Quantum energy of scalar vibrations on the square lattice with two types of bond at T = 1/8

The infinite square lattice has sites A, B, C and D in each cell (r₁,r₂). With a bare letter meaning cell 0, the bonds of type 1 are the translates of A–B, A–C, B–D and C–D; those of type 2 are the translates of A–B(−1,0), A–C(0,−1), B–D(0,−1) and C–D(−1,0). Each site has one displacement u, with mass 1 and a pinning energy (1/2)u². Bonds have energy ½κ(u − u′)², with κ = 2 on type 1 and 1 on type 2. With ħ and Boltzmann's constant 1, bound W, the excess of the quantum over the classical mean energy per mode.

Bounds are rounded outwards (lower ones down, upper ones up), and the gaps between them come from the printed numbers.

W is the mean of g = T(y coth y − 1), y = 4√x, over the eigenvalues x = ω² of D, the matrix of force constants. As a sum of 2Tx/(x + ν²) over Matsubara frequencies ν, g(x) has derivatives of alternating sign. The largest absolute row sum of D is 13, so x ≤ 13, and pinning gives x ≥ 1.

Summing the squares in a row of Dᵏ gives the diagonal of D²ᵏ.
D²: 7² + 2×2² + 2×1² = 59; D⁴: 59² + 2×28² + 2×14² + 8² + 2×4² + 5×2² = 5557; D⁶: 553² + 2×336² + 2×171² + 168² + 2×84² + 5×42² + 4×12² + 4×6² + 2×4² + 2×2² = 641999; D⁸: 5557² + 2×3920² + 2544² + 2×2044² + 2×1296² + 4×668² + 660² + 4×336² + 4×168² + 2×112² + 2×56² + 2×32² + 4×24² + 4×16² + 2×8² + 4×4² = 82621993.

For k = 0, 1, …, the moments mₖ = ⟨xᵏ⟩ begin 1, 7, 59, 553, 5557, 58667, 641999, 7212653. The means of (13 − x)xᵏ begin 6, 32, 214, 1632, 13574, 120672. Those of (x − 1)xᵏ begin 6, 52, 494, 5004, 53110, 583332, and with both factors 26, 182, 1418, 11942.

A Gauss, Radau or Lobatto rule replaces the spectrum by a few weighted nodes with the same moments up to order K, fixing none, one or both ends of x's range as nodes. The others are the roots of a polynomial that is orthogonal under the weight which vanishes at those ends. The rule integrates a Hermite interpolant of g, whose remainder has one sign, so rules with a node at 1 give lower bounds and the others upper bounds.
K = 1: Lobatto gives (1/2) g(1) + (1/2) g(13) ≈ 0.1877 + 0.8389, so W ≥ 1.026.
   Gauss gives g(7), so W ≤ 1.198.
K = 2: Radau gives (5/23) g(1) + (18/23) g(26/3) ≈ 0.0816 + 1.0541, so W ≥ 1.135.
   Radau gives (18/23) g(16/3) + (5/23) g(13) ≈ 0.806 + 0.365, so W ≤ 1.171.
K = 3: Lobatto gives (5/36) g(1) + (13/18) g(7) + (5/36) g(13) ≈ 0.052 + 0.865 + 0.233, so W ≥ 1.150.
   Gauss, from the roots of x² − 14x + 39, gives 0.5000 g(7 − √10) + 0.5000 g(7 + √10) ≈ 0.4273 + 0.7345, so W ≤ 1.162.
K = 4: Radau, from the roots of 65x² − 1084x + 4043, gives (145/1512) g(1) + 0.5692679 g(5.631075) + 0.33483 g(11.046) ≈ 0.03599 + 0.60427 + 0.51456, so W ≥ 1.1548.
   Radau, from the roots of 65x² − 736x + 1607, gives 0.3348 g(2.954) + 0.5693 g(8.369) + (145/1512) g(13) ≈ 0.2459 + 0.7523 + 0.1609, so W ≤ 1.1591.
K = 5: Lobatto, from the roots of 13x² − 182x + 565, gives (29/396) g(1) + 0.4267677 g((91 − 6√26)/13) + 0.4267677 g((91 + 6√26)/13) + (29/396) g(13) ≈ 0.02749 + 0.40662 + 0.59925 + 0.12287, so W ≥ 1.1562.
   Gauss, from the roots of 5x³ − 105x² + 627x − 959, gives 0.23148 g((35 − 6√15)/5) + (29/54) g(7) + 0.23148 g((35 + 6√15)/5) ≈ 0.1486 + 0.6433 + 0.3661, so W ≤ 1.1580.
K = 6: Radau, from the roots of 783x³ − 18016x² + 124421x − 248020, gives 0.0498324 g(1) + 0.274137 g(3.4879) + 0.481235 g(7.6504) + 0.194796 g(11.8706) ≈ 0.01870 + 0.22172 + 0.60538 + 0.31122, so W ≥ 1.15702.
   Radau, from the roots of 783x³ − 14870x² + 80377x − 111290, gives 0.1947956 g(2.129426) + 0.4812355 g(6.349554) + 0.2741365 g(10.51208) + 0.0498324 g(13) ≈ 0.117781 + 0.546162 + 0.410140 + 0.083608, so W ≤ 1.15770.

Gaps are relative to the last row's midpoint, W ≈ 1.16, and some odd K are skipped.
K | W ≥ | W ≤ | gap/W
6 | 1.15702 | 1.15770 | 0.059%
7 | 1.15725 | 1.15755 | 0.026%
8 | 1.15734 | 1.15748 | 0.012%
10 | 1.157402 | 1.157431 | 0.0025%
12 | 1.1574150 | 1.1574214 | 0.00055%
14 | 1.1574177 | 1.1574192 | 0.00013%
15 | 1.15741813 | 1.15741884 | 6.1×10⁻⁵%
These rules and 20 exact moments took 0.1 s. The Wigner–Kirkwood series begins 14/3 − 1888/45 + 80896/135 − 45522944/4725 ≈ −9073, with growing terms. Over a range of T, K = 8 gives:
T | W ≥ | W ≤
1/2 | 0.808309 | 0.808310
1/4 | 1.033413 | 1.033454
1/8 | 1.15734 | 1.15748
1/16 | 1.21983 | 1.21998
1/32 | 1.25108 | 1.25123

Taking diagonal elements on D alone, with moments 1, 7, 59, 553, 5557, 58667, …, bounds its kinetic energy per coordinate: 0.64120906 ≤ ⟨p²/2m⟩ ≤ 0.64120942, where classically it is 1/16.